Rydberg blockade on a 12-site patch of the kagome lattice, at detuning Δ = 2

12 atoms sit on a triangular grid of spacing 1 (dots are empty):
   .   .   .   1   .
 .   2   3   4   5
   6   .   7   .   8
 9   .  10  11   .
   .   .   .  12   .
A radius of 1.9 blockades 24 pairs: 1–3, 1–4, 1–5, 2–3, 2–6, 2–7, 3–4, 3–6, 3–7, 3–10, 4–5, 4–7, 4–8, 4–11, 5–7, 5–8, 6–9, 6–10, 7–10, 7–11, 8–11, 10–11, 10–12, 11–12. No such pair may be doubly excited. In units of half the Rabi frequency, H = −Σ σˣᵢ − Δk on the allowed configurations, where k counts excited atoms and Δ = 2. Bound the lowest energy E₀.

Bounds, including those on Hψ/ψ, ⟨k⟩ and the cliques' levels, are rounded outwards (lower ones down, upper ones up). Widths come from the printed bounds.

Keeping the blockade only inside the cliques {1}, {2,3,7}, {4,5,8}, {6,9}, {10,11,12} enlarges the space, which can only lower the energy. Each clique is then a superatom whose drive grows as √size, with lowest level −(2 + √(4 + 4×3))/2 = −3, −(2 + √(4 + 4×2))/2 > −2.733 and −(2 + √(4 + 4×1))/2 > −2.415, so E₀ ≥ −3×3 − 2.733 − 2.415 = −14.148.

Off-diagonal elements are ≤ 0, so E₀ ≥ min Hψ/ψ for any ψ > 0 (Barta). The N(k) configurations with k excitations leave at most F(k) atoms free to be excited. Take ψ = 1.15ᵏ. Then Hψ/ψ (last column) is lowest for an excited set that leaves the most free:
k | N | such a set | its free atoms | F | −k/1.15 − 2k − 1.15F ≥
0 | 1 | {} | {1…12} | 12 | −13.8
1 | 12 | {9} | {1…5,7,8,10,11,12} | 10 | −14.37
2 | 42 | {2,9} | {1,4,5,8,10,11,12} | 7 | −13.79
3 | 54 | {1,2,9} | {8,10,11,12} | 4 | −13.21
4 | 26 | {1,2,8,9} | {10,12} | 2 | −13.78
5 | 4 | {1,2,8,9,10} | {} | 0 | −14.35
So this ψ gives E₀ ≥ −14.37. From above, ψ = 2.3ᵏ weights the rows by N×5.29ᵏ ≈ 1, 63.5, 1175, 7994, 20,361, 16,571. The unrounded weights give ⟨k⟩ ≥ 4.130, so E₀ ≤ −(2 + 2/2.3)⟨k⟩ ≤ −11.85.

Now let ψ be any function of k. Barta gives E₀ ≥ −13.78 if every ratio r(k) = ψ(k+1)/ψ(k) has F(k)r(k) ≤ 13.78 − 2k − k/r(k−1). Rounding each down:
  r(0) = 13.78/12 → 1.148
  r(1) = (13.78 − 2 − 1/1.148)/10 → 1.09
  r(2) = (13.78 − 4 − 2/1.09)/7 → 1.135
  r(3) = (13.78 − 6 − 3/1.135)/4 → 1.284
  r(4) = (13.78 − 8 − 4/1.284)/2 → 1.332
and finally 13.78 − 10 − 5/1.332 ≈ 0.026 ≥ 0. This is a tridiagonal eigenproblem with squared off-diagonals (k+1)F(k) = 12, 20, 21, 16, 10. Rayleigh's upper bound replaces F(k) by its mean (k+1)N(k+1)/N(k), giving 12, 2²×42/12 ≈ 14.0, 3²×54/42 ≈ 11.6, 4²×26/54 ≈ 7.70, 5²×4/26 ≈ 3.85.

Or each excited atom brings its own factor:
atoms | neighbours | factor | true occupation ≈
9 | 9: {6} | 1.41 | 0.71
12 | 12: {10,11} | 1.28 | 0.68
1 | 1: {3,4,5} | 1.75 | 0.84
2 | 2: {3,6,7} | 1.24 | 0.42
8 | 8: {4,5,11} | 1.75 | 0.84
5 | 5: {1,4,7,8} | 0.63 | 0.003
6 | 6: {2,3,9,10} | 1.3 | 0.11
10 | 10: {3,6,7,11,12} | 1.24 | 0.13
11 | 11: {4,7,8,10,12} | 0.63 | 0.002
3 | 3: {1,2,4,6,7,10} | 0.63 | 0.003
4 | 4: {1,3,5,7,8,11} | 0.32 | 0.002
7 | 7: {2,3,4,5,10,11} | 1.28 | 0.37
Of the 139 configurations, none is worse than the first of these three:
  {1,6,7,8,12} excited, none free: −10 − 2/1.75 − 1/1.3 − 2/1.28 ≥ −13.475
  {3,5,9,11} excited, none free: −8 − 3/0.63 − 1/1.41 ≥ −13.472
  {1,2,8,9,10} excited, none free: −10 − 2/1.75 − 2/1.24 − 1/1.41 ≥ −13.465
So E₀ ≥ −13.475, against −14.37 with one factor.

Barta's and Rayleigh's bounds, each optimized separately, with parameters counted after symmetry and widths relative to the 2.6506 that driving provably gains below −10:
  ψ(k), from the two tridiagonal eigenvalues (5 parameters): [−13.7722, −11.9062], 70%
  a factor per excited atom (12 parameters): [−13.4675, −12.6038], 33%
  × a function of k (16 parameters): [−13.1860, −12.6057], 22%
  × a factor per free atom (26 parameters): [−12.7799, −12.6469], 5.0%
  × pair factors at distance 2 in the blockade graph (52 parameters, 0.1 s): [−12.7274, −12.6479], 3.0%
  eigenvector (all 139 configurations): [−12.6507, −12.6506]

Eigenvectors also give E₀ ≥ −11.6459 at Δ = 1.75 and −13.6897 at 2.25. By concavity in Δ, the ground state's ⟨k⟩ lies between 4(12.6506 − 11.6459) = 4.0188 and 4(13.6897 − 12.6506) = 4.1564. So a measurement finds one of the 4 maximum independent sets with probability ≥ ⟨k⟩ − 4 ≥ 0.0188 (numerically 0.37).